Finite-size gap criteria for a 4-state chain with a matrix-product ground state

On an infinite chain with the states |0⟩, |1⟩, |2⟩, |3⟩, Ω has amplitudes ⋯A(s₁)A(s₂)⋯, where
A(0) = [[0,0], [1,0]]
A(1) = [[0,1], [−1,0]]
A(2) = [[1,0], [0,0]]
A(3) = [[0,1], [2,1]]
In H = Σhᵢ, each h projects 2 adjacent sites on the kernel of their density matrix in Ω. Bound the bulk gap Δ.

All bounds are rounded outwards (lower ones down, upper ones up). The percentage width comes from the printed bounds, as does the factor after “at least”, which is rounded down.

The entries of A(s₁)A(s₂) give the 2-site states that occur in Ω:
(1,1): |10⟩ − |11⟩ + 2|13⟩ + |22⟩ + |30⟩ − |31⟩ + 2|33⟩
(1,2): |13⟩ + |21⟩ + |23⟩ + |33⟩
(2,1): |02⟩ − |12⟩ + |30⟩ − |31⟩ + 2|32⟩ + 2|33⟩
(2,2): |01⟩ + |03⟩ − |11⟩ − |13⟩ + 2|31⟩ + 3|33⟩
They span 4 of 16 dimensions. Products of length 1 span all 2×2 matrices and 2 sites have exactly 4 zero-energy states. So on any longer stretch those differ only by their end indices, and Ω is the infinite chain's only one. The range of h is the orthogonal complement, spanned by these orthogonal vectors (squared norms in brackets):
φ₁ = |00⟩ (1)
φ₂ = |20⟩ (1)
φ₃ = |01⟩ − |03⟩ (2); φ₄ = |02⟩ + |12⟩ (2); φ₅ = |10⟩ − |22⟩ (2); φ₆ = |21⟩ − |23⟩ (2); φ₇ = |02⟩ − |12⟩ − |32⟩ (3); φ₈ = |01⟩ + |03⟩ − |30⟩ − |31⟩ (4); φ₉ = |01⟩ + |03⟩ + |10⟩ − |13⟩ + |21⟩ + |22⟩ + |23⟩ + 2|30⟩ − |33⟩ (12); φ₁₀ = |02⟩ + 2|10⟩ − |12⟩ + |13⟩ + 2|22⟩ − 2|30⟩ + 2|31⟩ + 2|32⟩ − |33⟩ (24); φ₁₁ = 4|01⟩ + |02⟩ + 4|03⟩ − 4|10⟩ − |12⟩ + 7|13⟩ − 2|21⟩ − 4|22⟩ − 2|23⟩ + 4|30⟩ + 4|31⟩ + 2|32⟩ − 3|33⟩ (168); φ₁₂ = |01⟩ − |02⟩ + |03⟩ + 2|10⟩ + 12|11⟩ + |12⟩ + |13⟩ − 2|21⟩ + 2|22⟩ − 2|23⟩ + |30⟩ + |31⟩ − 2|32⟩ + 3|33⟩ (180)

H² is H plus anticommutators, and only those of overlapping terms can be negative. Projectors obey {h₁,h₂} ≥ −c(h₁ + h₂), where c² is the largest eigenvalue x < 1 of h₁h₂. Its distinct blocks with such an x above 0:
On the 62 states connected to |001⟩ h₁ and h₂ have ranks 46 and 46; x = 0.701
So c ≤ 0.838: H² ≥ (1 − 2c)H has coefficient −0.676 and fails.

Finite-size criteria. Let εₘ be the least nonzero level of m consecutive terms. Here ε₄ ≥ 0.0986, so for weights wⱼ the translates of (Σwⱼhⱼ)² sum to at least ε₄(Σwⱼ)²H/4, by Cauchy–Schwarz. That sum counts the products of terms n apart with weight qₙ = Σwⱼwⱼ₊ₙ. Compared with q₁H², it lacks only products of commuting terms, which are ≥ 0, and h² = h bounds its excess.
Knabe's flat weights: w = (1, 1, 1, 1), q = (4, 3, 2, 1), so 3H² + H ≥ (4²/4)·0.0986H, which is empty unless ε₄ > 1/4.
Gosset and Mozgunov's j(m + 1 − j): w = (2, 3, 3, 2), q = (26, 21, 12, 4), so 21H² + 5H ≥ (10²/4)·0.0986H, which is empty unless ε₄ > 1/5.

The transfer map E(X) = ΣA(s)XA(s)ᵀ is [[1,0,0,2], [0,0,1,1], [0,1,0,1], [6,2,2,1]] on X₁₁,X₁₂,X₂₁,X₂₂. From (x + 3)(x + 1)(x − 1)(x − 5) = 0 its top eigenvalue is λ = 5, with left eigenvector L = [[3,1], [1,2]] and right R = [[2,1], [1,4]]. The next in modulus is −3, so the correlation length is 1.96.

Upper bound. Superpose, with phases zˣ = e^(ikx), the states in which site x has B in place of A, where B(0) = e₁₁, B(1) = −2e₁₁ + 3e₁₂, B(2) = 3e₁₁, B(3) = 4e₁₂ − e₂₁ in matrix units eᵢⱼ. A term of H feels only the copies with B under it, and each φ contributes:
φ | N = ⟨φ|BA + zAB⟩ | tr(N†LNR)/‖φ‖²
φ₁ | ze₂₁ | 4
φ₂ | ze₁₁ | 6
φ₃ | −2ze₂₁ − ze₂₂ | 16
φ₄ | −e₁₁ | 3
φ₅ | −3ze₁₁ − ze₂₁ | 35
φ₆ | −2ze₁₁ − ze₁₂ | 24
φ₇ | 3e₁₁ + e₂₁ | 70/3
φ₈ | 2e₁₂ + (1+z)e₂₂ | 20 + 8 cos k
φ₉ | 3ze₁₁ + (3+7z)e₁₂ + 2ze₂₁ + (1+3z)e₂₂ | 629/6 + (190/3) cos k
φ₁₀ | (−3+6z)e₁₁ − 3e₁₂ + (−2+5z)e₂₁ − e₂₂ | 125/4 − (287/12) cos k
φ₁₁ | (−3−12z)e₁₁ + (−9−14z)e₁₂ + (−2+9z)e₂₁ − e₂₂ | 373/12 + (699/28) cos k
φ₁₂ | (3+6z)e₁₁ + (−21−14z)e₁₂ + (2−3z)e₂₁ + (−4−3z)e₂₂ | 2047/45 + (370/9) cos k
The sum 30959/90 + (7150/63) cos k, over λ²tr(LR) = 400, is the energy per site: 0.5762 at k = π. Less their component 7/5 along Ω, copies 0,1,2,3 sites apart overlap by 117/50, −509/400, 1.00, −0.632, and the Fourier sum of all overlaps is the squared norm per site, 4041/400. So Δ ≤ 0.0571. The single mode Σₓe^(ikx)(Oₓ − ⟨O⟩)Ω with O = |3⟩⟨1| and k = π gives 0.194. Optimizing B on 1, 2, 3, 4 sites (12, 48, 192, 768 parameters, 4 s) gives Δ ≤ 0.0530, 0.0448, 0.0445, 0.0444 at k = π.

The lower bounds from each length follow, but no length makes a finite-size criterion positive. A semidefinite program also finds a γ for which H² − γH splits into positive m-term pieces and positive distant products, so Δ ≥ γ.
m | largest matrix | εₘ ≥ | unknowns in the program | γ | seconds
2 | 62 | 0.1629 | 57 | fails (≈ −0.18) | 0.06
3 | 254 | 0.1295 | 1713 | 0.0264 | 4
4 | 1022 | 0.0986 | – | not run | 0.9

So 0.0264 ≤ Δ ≤ 0.0444, a width of 41% of the upper bound. The level ε₄ exceeds Δ by a factor of at least 2.2.

Multiplying A(2) by t and rebuilding h gives these brackets, from γ on 3 terms and B on 3 sites:
t | correlation length | Δ
1/3 | 3.00 | 0.00858 to 0.00926
1/2 | 2.77 | 0.0126 to 0.0138
1 | 1.96 | 0.0264 to 0.0445
2 | 0.919 | 0.336 to 0.356
3 | 0.664 | 0.458 to 0.460